Interstitial ordering on the simple cubic lattice, with V₁, V₂, V₃ and Y

The infinite simple cubic lattice consists of the integer points (x, y, z), with metric R² = x² + y² + z². Each site has an occupation n = 0 or 1, and H = Σ V nᵢnⱼ + Σ Y nᵢnⱼnₖnₗ, counting each pair once, with couplings labelled by symmetry class. The particles model guest atoms in the tetrahedral holes of an fcc metal, ignoring any lower symmetry of the host. Y acts on every image of the square (0,0,0), (1,0,0), (0,1,0), (1,1,0) (3 per site).

class | R² | example | pairs per site
1 | 1 | (0,0,0) to (1,0,0) | 3
2 | 2 | (0,0,0) to (1,1,0) | 6
3 | 3 | (0,0,0) to (1,1,1) | 4

Bound the least energy per site E₀ at each filling θ from 0 to 1, for (V₁, V₂, V₃, Y) = (8, 4, 1, 1), (5, 2, 1, 2) and (4, 2, 1, −1).

With spatial averages θ = ⟨n⟩, P = ⟨nᵢnⱼ⟩ and U = ⟨nᵢnⱼnₖnₗ⟩, the energy per site is E = 3V₁P₁ + 6V₂P₂ + 4V₃P₃ + 3YU. An inequality that holds in every state of a small cluster can be averaged over all the cluster's symmetry images. That makes it a linear constraint on these moments in any configuration, periodic or not. Below, a, b, c, … are the values on a cluster's sites, in order, and brackets give the classes of their pairs. Coexisting domains of two structures attain the chord between their points (θ, E). Kanamori's method proves a chord to be E₀ by writing E minus the chord as a sum of nonnegative terms.

For (8, 4, 1, 1), E = 24P₁ + 24P₂ + 4P₃ + 3U. A search of periodic cells suggests these structures, with moments (θ, P₁, P₂, P₃, U):
I: the empty lattice; (0, 0, 0, 0, 0); E = 0
II: particles only at (0,0,0), with periods (2,0,0), (0,2,0), (0,0,2) (8-site cell); (1/8, 0, 0, 0, 0); E = 0
III: particles only at (0,0,0), with periods (1,1,1), (1,−1,1), (−1,1,1) (4-site cell); (1/4, 0, 0, 1/4, 0); E = 1
IV: particles only at (0,0,0), (1,1,0), (0,0,1), with periods (2,0,0), (0,2,0), (0,0,2) (8-site cell); (3/8, 1/12, 1/12, 1/4, 0); E = 5
V: particles only where y + z ≡ 0 mod 2 (2-site cell); (1/2, 1/6, 1/6, 1/2, 0); E = 10
VI: vacancies only at (0,0,0), (1,1,0), (0,0,1), with periods (2,0,0), (0,2,0), (0,0,2) (8-site cell); (5/8, 1/3, 1/3, 1/2, 0); E = 18
VII: vacancies only at (0,0,0), with periods (1,1,1), (1,−1,1), (−1,1,1) (4-site cell); (3/4, 1/2, 1/2, 3/4, 0); E = 27
VIII: vacancies only at (0,0,0), with periods (2,0,0), (0,2,0), (0,0,2) (8-site cell); (7/8, 3/4, 3/4, 3/4, 1/2); E = 81/2
IX: the full lattice; (1, 1, 1, 1, 1); E = 55

Chord I–II is exact, as E = 24P₁ + 24P₂ + 4P₃ + 3U ≥ 0.
On the cube a (0,0,0), b (1,0,0), c (0,1,0), d (1,1,0), e (0,0,1), f (1,0,1), g (0,1,1), k (1,1,1) [ab, ac, ae, bd, bf, cd, cg, dk, ef, eg, fk, gk in class 1; ad, af, ag, bc, be, bk, ce, ck, df, dg, ek, fg in 2; ak, bg, cf, de in 3], the integer N = a+b+c+d+e+f+g+k has ⟨N⟩ = 8θ and ⟨N²⟩ = 8θ + 24P₁ + 24P₂ + 8P₃, so (N−1)(N−2) ≥ 0 gives L₁ = 1 − 8θ + 12P₁ + 12P₂ + 4P₃ ≥ 0.
Chord II–III is exact, as E − (8θ − 1) = L₁ + 12P₁ + 12P₂ + 3U ≥ 0.
On the regular tetrahedron a (0,0,0), b (1,1,0), c (1,0,1), d (0,1,1) [all pairs in class 2], N = a+b+c+d has ⟨N⟩ = 4θ and ⟨N²⟩ = 4θ + 12P₂, so (N−1)(N−2) ≥ 0 gives L₂ = 1 − 4θ + 6P₂ ≥ 0.
On the square a (0,0,0), b (1,0,0), c (0,1,0), d (1,1,0) [ab, ac, bd, cd in 1; ad, bc in 2], N = a+b+c+d has ⟨N⟩ = 4θ and ⟨N²⟩ = 4θ + 8P₁ + 4P₂, so (N−1)(N−2) ≥ 0 gives L₃ = 1 − 4θ + 4P₁ + 2P₂ ≥ 0.
On the sites of L₁, N = a+b+c+d+e+f+g+k has ⟨N⟩ = 8θ and ⟨N²⟩ = 8θ + 24P₁ + 24P₂ + 8P₃, so (N−2)(N−3) ≥ 0 gives L₄ = 3 − 16θ + 12P₁ + 12P₂ + 4P₃ ≥ 0.
Chord III–IV is exact, as E − (32θ − 7) = L₂ + 3L₃ + L₄ + 3U ≥ 0.
On the sites of L₁, N = a+b+c+d+e+f+g+k has ⟨N⟩ = 8θ and ⟨N²⟩ = 8θ + 24P₁ + 24P₂ + 8P₃, so (N−3)(N−4) ≥ 0 gives L₅ = 3 − 12θ + 6P₁ + 6P₂ + 2P₃ ≥ 0.
Chord IV–V is exact, as E − (40θ − 10) = L₂ + 3L₃ + 2L₅ + 3U ≥ 0.
On the sites of L₂, N = a+b+c+d has ⟨N⟩ = 4θ and ⟨N²⟩ = 4θ + 12P₂, so (N−2)(N−3) ≥ 0 gives L₆ = 3 − 8θ + 6P₂ ≥ 0.
On the sites of L₃, N = a+b+c+d has ⟨N⟩ = 4θ and ⟨N²⟩ = 4θ + 8P₁ + 4P₂, so (N−2)(N−3) ≥ 0 gives L₇ = 3 − 8θ + 4P₁ + 2P₂ ≥ 0.
On the sites of L₁, N = a+b+c+d+e+f+g+k has ⟨N⟩ = 8θ and ⟨N²⟩ = 8θ + 24P₁ + 24P₂ + 8P₃, so (N−4)(N−5) ≥ 0 gives L₈ = 5 − 16θ + 6P₁ + 6P₂ + 2P₃ ≥ 0.
Chord V–VI is exact, as E − (64θ − 22) = L₆ + 3L₇ + 2L₈ + 3U ≥ 0.
On the sites of L₁, N = a+b+c+d+e+f+g+k has ⟨N⟩ = 8θ and ⟨N²⟩ = 8θ + 24P₁ + 24P₂ + 8P₃, so (N−5)(N−6) ≥ 0 gives L₉ = 15 − 40θ + 12P₁ + 12P₂ + 4P₃ ≥ 0.
Chord VI–VII is exact, as E − (72θ − 27) = L₆ + 3L₇ + L₉ + 3U ≥ 0.
On (0,0,0), (1,1,0) [in class 2], L₁₀ = ⟨(1−a)(1−b)⟩ = 1 − 2θ + P₂ ≥ 0.
On (0,0,0), (1,0,0) [in class 1], L₁₁ = ⟨(1−a)(1−b)⟩ = 1 − 2θ + P₁ ≥ 0.
On the square a (0,0,0), b (1,0,0), c (0,1,0), d (1,1,0), add these lines, whose means follow the arrows:
  2(a + b + c + d) → 8θ
  −(ab + ac + bd + cd) → −4P₁
  −4(ad + bc) → −8P₂
  4abcd → 4U
Over 2⁴ states the least sum is 0, so L₁₂ = 2θ − P₁ − 2P₂ + U ≥ 0.
On the sites of L₁, N = a+b+c+d+e+f+g+k has ⟨N⟩ = 8θ and ⟨N²⟩ = 8θ + 24P₁ + 24P₂ + 8P₃, so (N−6)(N−7) ≥ 0 gives L₁₃ = 21 − 48θ + 12P₁ + 12P₂ + 4P₃ ≥ 0.
Chord VII–VIII is exact, as E − (108θ − 54) = 18L₁₀ + 15L₁₁ + 3L₁₂ + L₁₃ ≥ 0.
On (0,0,0), (1,1,1) [in class 3], L₁₄ = ⟨(1−a)(1−b)⟩ = 1 − 2θ + P₃ ≥ 0.
Chord VIII–IX is exact, as E − (116θ − 61) = 30L₁₀ + 27L₁₁ + 3L₁₂ + 4L₁₄ ≥ 0.

So at chemical potential μ the ground state has θ = 1/8 for 0 < μ < 8, θ = 1/4 for 8 < μ < 32, θ = 3/8 for 32 < μ < 40, θ = 1/2 for 40 < μ < 64, θ = 5/8 for 64 < μ < 72, θ = 3/4 for 72 < μ < 108 and θ = 7/8 for 108 < μ < 116. A linear program at fixed θ also bounds E₀, starting from the range that the one-site moment leaves each term alone (Fréchet's inequalities). The table gives its bound at the θ of II, III, IV, V, VI, VII and VIII as larger clusters are admitted, and the worst gap there, relative to the 819/256 by which VII beats a random arrangement with the same θ, which has E = 7731/256.

θ | 1/8 | 1/4 | 3/8 | 1/2 | 5/8 | 3/4 | 7/8 | gap
each term alone (Fréchet) | 0 | 0 | 0 | 0 | 13 | 26 | 81/2 | 313%
plus L on ≤ 4 sites | 0 | 0 | 4 | 8 | 17 | 26 | 81/2 | 63%
plus L on ≤ 8 sites | 0 | 1 | 5 | 10 | 18 | 27 | 81/2 | 0

For (5, 2, 1, 2), E = 15P₁ + 12P₂ + 4P₃ + 6U. The candidates are:
I: θ = 0, E = 0
II: θ = 1/8, E = 0
III: θ = 1/4, E = 1
X: particles only at (0,0,0), (1,1,0), (1,0,1), with periods (2,0,0), (0,2,0), (0,0,2) (8-site cell); (3/8, 0, 1/4, 0, 0); E = 3
XI: particles only where x + y + z ≡ 0 mod 2 (2-site cell); (1/2, 0, 1/2, 0, 0); E = 6
XII: vacancies only at (0,0,0), (1,1,0), (1,0,1), with periods (2,0,0), (0,2,0), (0,0,2) (8-site cell); (5/8, 1/4, 1/2, 1/4, 0); E = 43/4
VII: θ = 3/4, E = 33/2
VIII: θ = 7/8, E = 105/4
IX: θ = 1, E = 37

Chord I–II is exact, as E = 15P₁ + 12P₂ + 4P₃ + 6U ≥ 0.
Chord II–III is exact, as E − (8θ − 1) = L₁ + 3P₁ + 6U ≥ 0.
Chord III–X is exact, as E − (16θ − 3) = L₄ + 3P₁ + 6U ≥ 0.
Chord X–XI is exact, as E − (24θ − 6) = (3/2)L₃ + (3/2)L₅ + P₃ + 6U ≥ 0.
Chord XI–XII is exact, as E − (38θ − 13) = 2L₈ + 3L₁₁ + 6U ≥ 0.
Chord XII–VII is exact, as E − (46θ − 18) = L₉ + 3L₁₁ + 6U ≥ 0.
Chord VII–VIII is exact, as E − (78θ − 42) = 12L₁₀ + 9L₁₁ + 6L₁₂ + L₁₃ ≥ 0.
Chord VIII–IX is exact, as E − (86θ − 49) = 24L₁₀ + 21L₁₁ + 6L₁₂ + 4L₁₄ ≥ 0.
So θ = 1/8 for 0 < μ < 8, θ = 1/4 for 8 < μ < 16, θ = 3/8 for 16 < μ < 24, θ = 1/2 for 24 < μ < 38, θ = 5/8 for 38 < μ < 46, θ = 3/4 for 46 < μ < 78 and θ = 7/8 for 78 < μ < 86.

For (4, 2, 1, −1), E = 12P₁ + 12P₂ + 4P₃ − 3U. The candidates are:
I: θ = 0, E = 0
II: θ = 1/8, E = 0
III: θ = 1/4, E = 1
X: θ = 3/8, E = 3
XIII: particles only where z ≡ 0 mod 2 (2-site cell); (1/2, 1/3, 1/6, 0, 1/6); E = 11/2
XIV: vacancies only at (0,0,0), (0,1,0), (0,0,1), with periods (2,0,0), (0,2,0), (0,0,2) (8-site cell); (5/8, 5/12, 1/3, 1/4, 1/6); E = 19/2
XV: vacancies only at (0,0,0), with periods (1,0,0), (0,2,0), (0,0,2) (4-site cell); (3/4, 7/12, 1/2, 1/2, 1/3); E = 14
IX: θ = 1, E = 25

On the sites of L₁₂, add:
  ab + ac + bd + cd → 4P₁
  −4abcd → −4U
Over 2⁴ states the least sum is 0, so L₁₅ = P₁ − U ≥ 0.
Chord I–II is exact, as E = 3L₁₅ + 9P₁ + 12P₂ + 4P₃ ≥ 0.
On the cube a (0,0,0), b (1,0,0), c (0,1,0), d (1,1,0), e (0,0,1), f (1,0,1), g (0,1,1), k (1,1,1), add:
  −(a + b + c + d + e + f + g + k) → −8θ
  ab + ac + ae + bd + bf + cd + cg + dk + ef + eg + fk + gk → 12P₁
  ad + af + ag + bc + be + bk + ce + ck + df + dg + ek + fg → 12P₂
  ak + bg + cf + de → 4P₃
  −3(abcd + abef + aceg + bdfk + cdgk + efgk) → −18U
Over 2⁸ states the least sum is −1, so L₁₆ = 1 − 8θ + 12P₁ + 12P₂ + 4P₃ − 18U ≥ 0.
Chord II–III is exact, as E − (8θ − 1) = (5/6)L₁ + (1/6)L₁₆ ≥ 0.
On the sites of L₁₆, add:
  −2(a + b + c + d + e + f + g + k) → −16θ
  ab + ac + ae + bd + bf + cd + cg + dk + ef + eg + fk + gk → 12P₁
  ad + af + ag + bc + be + bk + ce + ck + df + dg + ek + fg → 12P₂
  ak + bg + cf + de → 4P₃
  −(abcd + abef + aceg + bdfk + cdgk + efgk) → −6U
Over 2⁸ states the least sum is −3, so L₁₇ = 3 − 16θ + 12P₁ + 12P₂ + 4P₃ − 6U ≥ 0.
Chord III–X is exact, as E − (16θ − 3) = (1/2)L₄ + (1/2)L₁₇ ≥ 0.
Chord X–XIII is exact, as E − (20θ − 9/2) = L₅ + (1/2)L₁₇ ≥ 0.
On the sites of L₁₆, add:
  −12(a + b + c + d + e + f + g + k) → −96θ
  4(ab + ac + ae + bd + bf + cd + cg + dk + ef + eg + fk + gk) → 48P₁
  3(ad + af + ag + bc + be + bk + ce + ck + df + dg + ek + fg) → 36P₂
  2(ak + bg + cf + de) → 8P₃
  −4(abcd + abef + aceg + bdfk + cdgk + efgk) → −24U
Over 2⁸ states the least sum is −30, so L₁₈ = 15 − 48θ + 24P₁ + 18P₂ + 4P₃ − 12U ≥ 0.
Chord XIII–XIV is exact, as E − (32θ − 21/2) = (1/4)L₆ + L₈ + L₁₄ + (1/4)L₁₈ ≥ 0.
Chord XIV–XV is exact, as E − (36θ − 13) = (1/4)L₆ + (1/2)L₉ + L₁₄ + (1/4)L₁₈ ≥ 0.
On the square a (0,0,0), b (1,0,0), c (0,1,0), d (1,1,0) [ab, ac, bd, cd in 1; ad, bc in 2; abcd in U], L₁₉ = ⟨a(1−b)(1−c)(1−d) + (1−a)(1−c)(1−d) + (1−a)(1−b)(1−d) + (1−a)(1−b)(1−c)⟩ = 3 − 8θ + 4P₁ + 2P₂ − U ≥ 0.
Chord XV–IX is exact, as E − (44θ − 19) = 6L₁₀ + 4L₁₄ + 3L₁₉ ≥ 0.
So θ = 1/8 for 0 < μ < 8, θ = 1/4 for 8 < μ < 16, θ = 3/8 for 16 < μ < 20, θ = 1/2 for 20 < μ < 32, θ = 5/8 for 32 < μ < 36 and θ = 3/4 for 36 < μ < 44.

The searches whose results were kept took 1 s.